A two-dimensional donor in a disc with a magnetic field and a Robin wall: local-energy bounds

In effective atomic units, H = ½(−i∇ + A)² − 1/r acts in the 2D continuum region r < 8, with ∂ψ/∂r = −0.25ψ at r = 8. The vector potential A_φ = 0.025r describes a uniform field B = 0.05. States go as e^(imφ). Bound E, the lowest level with m = −2, from both sides. Levels are counted within that sector.

Bounds are rounded outwards (lower ones down, upper ones up). Gaps come from the printed numbers.

Here ½(m/r + A_φ)² = 2/r² − 0.05 + 0.0003125r².

Put r = 8x and write the radial function as r² f(x). On 0 < x < 1,
  Hf = [−25x f″ − 125f′ − (400 + 160x − 64x³)f]/(3200x).
The boundary condition is f′(1) = −4f(1). If f > 0 inside, E lies between the extremes of the local energy e = Hf/f (Barta). For e to stay finite, f needs f′(0) = −(16/5)f(0) (the cusp).

For f = a₀ + a₁x + a₂x² that means 16a₀ + 5a₁ = 0 and 4a₀ + 5a₁ + 6a₂ = 0, so f = 5 − 16x + 10x². It has a zero between 0 and 1/2, since f(1/2) = −1/2, and gives no bound.

Degree 4 allows:
  f = 30 − 96x + 132x² − 88x³ + 23x⁴,
  f′ = −96 + 264x − 264x² + 92x³,
  f″ = 264 − 528x + 276x²,
  3200x·Hf = −6000x + 8760x² − 2400x³ − 1264x⁴ + 4768x⁵ − 5632x⁶ + 1472x⁷,
  e = (−750 + 1095x − 300x² − 158x³ + 596x⁴ − 704x⁵ + 184x⁶)/(12000 − 38400x + 52800x² − 35200x³ + 9200x⁴).
Expand both polynomials in x^j(1 − x)^(6 − j):
j | numerator | denominator | ratio
0 | −750 | 12000 | −0.063
1 | −3405 | 33600 | −0.101
2 | −6075 | 40800 | −0.149
3 | −5408 | 32000 | −0.169
4 | −1978 | 16400 | −0.121
5 | −211 | 4000 | −0.053
6 | −37 | 400 | −0.093
The denominators are positive, so f has no other zero and e is a weighted mean of the ratios. Rows 3 and 5, rounded outwards, prove −0.169 ≤ E ≤ −0.052. Subdivision sharpens that to −0.132 ≤ E ≤ −0.062, with e least near x = 0.58.

Degree 8 does better:
  f = 135 − 432x + 665x² − 668x³ + 500x⁴ − 293x⁵ + 129x⁶ − 37x⁷ + 5x⁸,
  f′ = −432 + 1330x − 2004x² + 2000x³ − 1465x⁴ + 774x⁵ − 259x⁶ + 40x⁷,
  f″ = 1330 − 4008x + 6000x² − 5860x³ + 3870x⁴ − 1554x⁵ + 280x⁶,
  3200x·Hf = −48300x + 153820x² − 230560x³ + 208857x⁴ − 113740x⁵ + 23753x⁶ + 14160x⁷ − 14832x⁸ + 7456x⁹ − 2368x¹⁰ + 320x¹¹,
  e = (−48300 + 153820x − 230560x² + 208857x³ − 113740x⁴ + 23753x⁵ + 14160x⁶ − 14832x⁷ + 7456x⁸ − 2368x⁹ + 320x¹⁰)/(432000 − 1382400x + 2128000x² − 2137600x³ + 1600000x⁴ − 937600x⁵ + 412800x⁶ − 118400x⁷ + 16000x⁸).
Expand both polynomials in x^j(1 − x)^(10 − j):
j | numerator | denominator | ratio
0 | −48300 | 432000 | −0.111806
1 | −329180 | 2937600 | −0.112057
2 | −1019680 | 9126400 | −0.111729
3 | −1894103 | 16960000 | −0.111681
4 | −2329541 | 20819200 | −0.111894
5 | −1974330 | 17622400 | −0.112035
6 | −1164060 | 10406400 | −0.111860
7 | −471947 | 4227200 | −0.111645
8 | −126313 | 1129600 | −0.111821
9 | −20088 | 179200 | −0.112098
10 | −1434 | 12800 | −0.112031
Rows 9 and 7, rounded outwards, prove −0.112099 ≤ E ≤ −0.111645. Subdivision sharpens that to −0.112040 ≤ E ≤ −0.111805, with e least near x = 0.98.

The next level in the sector is Δ ≈ 0.200 higher. Polynomials fitted to flatten e about a numerical solution's energy, checked exactly, give:
degree | lower | upper | gap/Δ | seconds
4 | −0.136 | −0.078 | 0.29 | 0.007
6 | −0.1127 | −0.1110 | 0.0085 | 0.01
8 | −0.111889 | −0.111861 | 1.4e-4 | 0.02
10 | −0.11187580 | −0.11187547 | 1.7e-6 | 0.02
13 | −0.11187563276 | −0.11187563247 | 1.5e-9 | 0.02

At E ≈ −0.1119 the eigenfunction's series begins 1 − 3.2x + 4.93x² − 4.96x³ + 3.78x⁴ − 2.40x⁵, and f/135 begins 1 − 3.2x + 4.93x² − 4.95x³ + 3.70x⁴ − 2.17x⁵. The printed f of degree 8 has ⟨r⟩ ≈ 5.330, against 5.330 for the eigenfunction (both uncertified). Its bounds are 0.0012 Δ apart, while its mean energy is only 4.4e-8 Δ above E (from unrounded values).

The sector's lowest level of H + g/r is concave in g, with slope ⟨1/r⟩. Local-energy bounds put it above −0.1097880 at g = 0.01, above −0.1139694 at g = −0.01 and below −0.1118756 at g = 0. The two chords give 0.20876 ≤ ⟨1/r⟩ ≤ 0.20938.